Heat-bath dynamics of sequences of 5 letters with forbidden neighbours

Each site of an infinite chain holds one of a, b, c, d, e. There may be no string bc, bd, be, cb, cc, ce, db, dd, de, eb, ec, ed or ee. All allowed configurations have equal weight. At rate 1 each site is redrawn given all the others. Bound the generator's gap Δ in equilibrium.

All bounds are rounded outwards (lower ones down, upper ones up). The percentage width comes from the printed bounds, as does the percentage after “at least”, which is rounded down.

Minus the generator is H = Σhᵢ, with projectors hᵢ = 1 − (conditional average over site i). In each context, with a dot for that site, the odds of a:b:c:d:e are
1:1:1:1:1 in a·a
1:1:0:0:0 in a·b b·a b·b
1:0:0:1:0 in a·c c·a c·c
1:0:1:0:0 in a·d d·a d·d
Elsewhere its value is forced.
The moves connect all fillings of 2 or more sites, so only constants are invariant.

Path coupling gives Δ ≥ κ if a one-site difference between two copies always heals faster, by κ, than it spreads. The same update rule extends to forbidden configurations, so the copies may pass through those. The difference heals at rate 1, and spreads at the total variation by which it shifts a neighbour's law. When the site beyond is a, b, c, d, e, that is:
difference | either side | worst total
a/b | 3/5, 0, 1/2, 1/2, 0 | 6/5
a/c | 3/5, 1/2, 0, 1/2, 0 | 6/5
a/d | 3/5, 1/2, 1/2, 0, 0 | 6/5
a/e | 4/5, 1/2, 1/2, 1/2, 0 | 8/5
b/c | 1/2, 1/2, 1/2, 0, 0 | 1
b/d | 1/2, 1/2, 0, 1/2, 0 | 1
b/e | 1/2, 1/2, 0, 0, 0 | 1
c/d | 1/2, 0, 1/2, 1/2, 0 | 1
c/e | 1/2, 0, 1/2, 0, 0 | 1
d/e | 1/2, 0, 0, 1/2, 0 | 1
So κ = 1 − 8/5 = −3/5, which fails.

H² is H plus anticommutators, and only nearby ones can be negative. They obey {hᵢ,hⱼ} ≥ −c(hᵢ + hⱼ), with c the largest canonical correlation below 1 between the two sites, given the rest. The leading cases, one for each nonzero value:
context | joint weights | c²
a··a | [[1,1,1,1,1], [1,1,0,0,0], [1,0,0,1,0], [1,0,1,0,0], [1,0,0,0,0]] | (25x − 1)(4x − 1)³ = 0, x = 1/4
a··b | [[1,1,0,0,0], [1,1,0,0,0], [1,0,0,0,0], [1,0,0,0,0], [1,0,0,0,0]] | 3/10
So c ≤ 0.548: H² ≥ (1 − 2c)H has coefficient −0.096 and fails.

The transfer matrix on a, b, c, d, e is [[1,1,1,1,1], [1,1,0,0,0], [1,0,0,1,0], [1,0,1,0,0], [1,0,0,0,0]]. From (x + 1)(x − 1)(x³ − 2x² − 3x + 1) = 0 its top eigenvalue is 2.912, with eigenvector (1, 0.5229, 0.5229, 0.5229, 0.3434). Unrounded, these give P(aa) = 0.17715, P(ab) = 0.09264, P(ac) = 0.09264, P(ad) = 0.09264, P(ae) = 0.06083, P(ba) = 0.09264, P(bb) = 0.04845, P(ca) = 0.09264, P(cd) = 0.04845, P(da) = 0.09264, P(dc) = 0.04845, P(ea) = 0.06083.

Upper bounds. A test function Σₓe^(ikx)uₓ gives Δ ≤ f/S, its Dirichlet form over its variance, per site. Below, [w] is 1 where the string w occurs and 0 elsewhere. For u = [a] − [e] at k = π, f sums probability × rate × |change|² over one direction of each move that contributes: (e→a) 0.0608 × 1/5 × 4; (e→b) 0.0608 × 1/5 × 1; (e→c) 0.0608 × 1/5 × 1; (e→d) 0.0608 × 1/5 × 1; a(b→a)a 0.0608 × 1/5 × 1; a(b→a)b 0.0318 × 1/2 × 1; a(c→a)a 0.0608 × 1/5 × 1; a(c→a)d 0.0318 × 1/2 × 1; a(d→a)a 0.0608 × 1/5 × 1; a(d→a)c 0.0318 × 1/2 × 1; b(b→a) 0.0484 × 1/2 × 1; c(d→a) 0.0484 × 1/2 × 1; d(c→a) 0.0484 × 1/2 × 1. S is the Fourier sum of the covariances at all distances, and both come from unrounded values. The best few distinct bounds from each length of string, with k the best multiple of π/2 or π/3 for each u:
u | mean | covariance at distance 0, 1, … | k | S | f | Δ ≤
[a] | 0.516 | 0.250, −0.0890, 0.0380 | π | 0.556 | 0.169 | 0.304
[a] − [c] | 0.375 | 0.517, −0.149, 0.0697 | π | 1.04 | 0.362 | 0.349
[a] − [e] | 0.455 | 0.370, −0.152, 0.0625 | π | 0.885 | 0.242 | 0.274
[c] − [d] | 0 | 0.282, −0.0969, 0.0333 | π | 0.5773 | 0.2019 | 0.350
[ae] | 0.0608 | 0.0571, −0.00370, 0.00347 | π | 0.07574 | 0.04866 | 0.643
[bb] | 0.0484 | 0.0461, 0.0143, 0.00337 | 0 | 0.0858 | 0.0651 | 0.759
Optimizing u on 2, 3, 4 sites (7, 26, 69 parameters, 0.05 s) gives Δ ≤ 0.273, 0.25688, 0.25685 at k = π.

Lower bounds. Let εₘ be the least nonzero level of m consecutive terms with the worst fixed boundary. Terms more than 1 apart commute, so their products are ≥ 0, and ‖h‖ ≤ 1. Squaring the block and adding its translates, as Knabe did, then gives Δ ≥ (mεₘ − 1)/(m − 1). Gosset and Mozgunov's weights j(m + 1 − j) on the terms give (35/32)(ε₅ − 1/7) at m = 5. A semidefinite program also finds a γ for which H² − γH splits into positive m-term pieces and positive distant products, so Δ ≥ γ.
m | largest matrix | εₘ ≥ | that boundary | Knabe | Gosset–Mozgunov | unknowns in the program | γ | seconds
2 | 12 | 0.4522 | a…b | none | none | 19 | fails (≈ −0.061) | 0.04
3 | 38 | 0.3536 | b…b | 0.0304 | 0.0744 | 254 | 0.228 | 0.2
4 | 107 | 0.3492 | a…b | 0.132 | 0.177 | 2432 | 0.25673 | 5
5 | 316 | 0.3188 | b…b | 0.1485 | 0.192 | – | not run | 0.2

So 0.25673 ≤ Δ ≤ 0.25685, a width of 0.047% of the upper bound. The level ε₅ exceeds Δ by at least 24%.